Frenkel–Kontorova chain in the potential 1.5(1 − cos x) + 0.4(1 − cos 2x)

An infinite classical chain has atoms at real positions xᵢ, measured as phases of the substrate (radians in H), and H = Σ [W(xᵢ₊₁ − xᵢ) + V(xᵢ)], with W(d) = (d − a)²/2 and V(x) = 1.5(1 − cos x) + 0.4(1 − cos 2x). Bound the least energy per site, E₀, over all configurations and mean spacings, for a = 35°, 55°, 95°, 120°, 150° and 175°.

Bounds are rounded outwards (lower ones down, upper ones up). Gaps come from the printed bounds.

Give the link from x to y the energy W(y − x) + (V(x) + V(y))/2 + u(y) − u(x). For any bounded u the last two terms telescope, so the cheapest link bounds E₀ from below. The symmetry (x, y) → (−y, −x) allows an odd u, so take u = Σ bₘ sin mx, with m = 1 to n. A linear program chooses the bₘ, and interval arithmetic on a refined grid, with a bound on the curvature between its points, proves each minimum. By periodicity only |y − x − a| ≤ π matters.

For a = 35°, the trial state, from a search of periodic ones, has every x = 0°. It gives E₀ ≤ 0.18658, while states with mean steps of 51.4° and 60° lie 527% and 615% higher (such comparisons use unrounded energies, and omit rivals with periods over 7 sites, which can lie closer or slightly lower). With u = 0 a cheapest link runs from about −10° to 10°, and changes sin x by 0.35, which a chain cannot do on average. Percentages are relative to the upper bound.

n | bₘ | lower bound | gap
0 | – | 0.0811 | 57%
1 | 0.6 | 0.18654 | 0.021%

For a = 55°, the trial state has every x = 0°. It gives E₀ ≤ 0.46074, while states with mean steps of 51.4° and 60° lie 145% and 170% higher. With u = 0 a cheapest link runs from about −16° to 16°, and changes sin x by 0.55.

n | bₘ | lower bound | gap
0 | – | 0.199 | 57%
1 | 0.97 | 0.46070 | 0.0087%

For a = 95°, the trial state has every x = 0°. It gives E₀ ≤ 1.37459, while states with mean steps of 51.4° and 60° lie 3.1% and 3.7% higher. With u = 0 a cheapest link runs from about −28° to 28°, and changes sin x by 0.94.

n | bₘ | lower bound | gap
0 | – | 0.583 | 58%
1 | 0.955 | 1.232 | 10%
2 | 0.860, 0.197 | 1.3266 | 3.5%
3 | 0.699, 0.178, 0.161 | 1.37019 | 0.32%
5 | not listed | 1.37455 | 0.0029%

For a = 120°, the trial state takes x = 31.5°, 180°, 328.5° and repeats 360° further on, a mean step of 120°. It gives E₀ ≤ 1.54039, while states with mean steps of 102.9° and 90° lie 2.4% and 4.4% higher. With u = 0 a cheapest link runs from about −36° to 36°, and changes sin x by 1.2.

n | bₘ | lower bound | gap
0 | – | 0.913 | 41%
1 | 0.57 | 1.5070 | 2.2%
2 | 0.495, 0.053 | 1.5269 | 0.88%
3 | 0.3452, 0.0517, 0.0775 | 1.53871 | 0.11%

For a = 150°, the trial state takes x = 3.8°, 180°, 356.2°, 520.4°, 684.5°, 755.5°, 919.6° and repeats 1080° further on, a mean step of 154.3°. It gives E₀ ≤ 1.62839, while states with mean steps of 144° and 180° lie 0.034% and 0.53% higher. With u = 0 a cheapest link runs from about −48° to 48°, and changes sin x by 1.5.

n | bₘ | lower bound | gap
0 | – | 1.382 | 15%
1 | 0.14 | 1.5388 | 5.5%
2 | 0.197, −0.052 | 1.5608 | 4.2%
3 | 0.351, −0.084, −0.073 | 1.5870 | 2.5%
5 | not listed | 1.62357 | 0.30%
8 | not listed | 1.62787 | 0.032%

For a = 175°, the trial state takes x = 0°, 180° and repeats 360° further on, a mean step of 180°. It gives E₀ ≤ 1.50381, while states with mean steps of 154.3° and 205.7° lie 12% and 18% higher. With u = 0 a cheapest link runs from about 0° to 175°, and changes sin x by 0.087. A step is skipped if the linear program's unrounded optimum gains under 0.1% on the step before.

n | bₘ | lower bound | gap
0 | – | 1.50017 | 0.24%
1 | – | gains under 0.1% | –
2 | 0, −0.04 | 1.50378 | 0.0020%

The lower bounds took 4 s.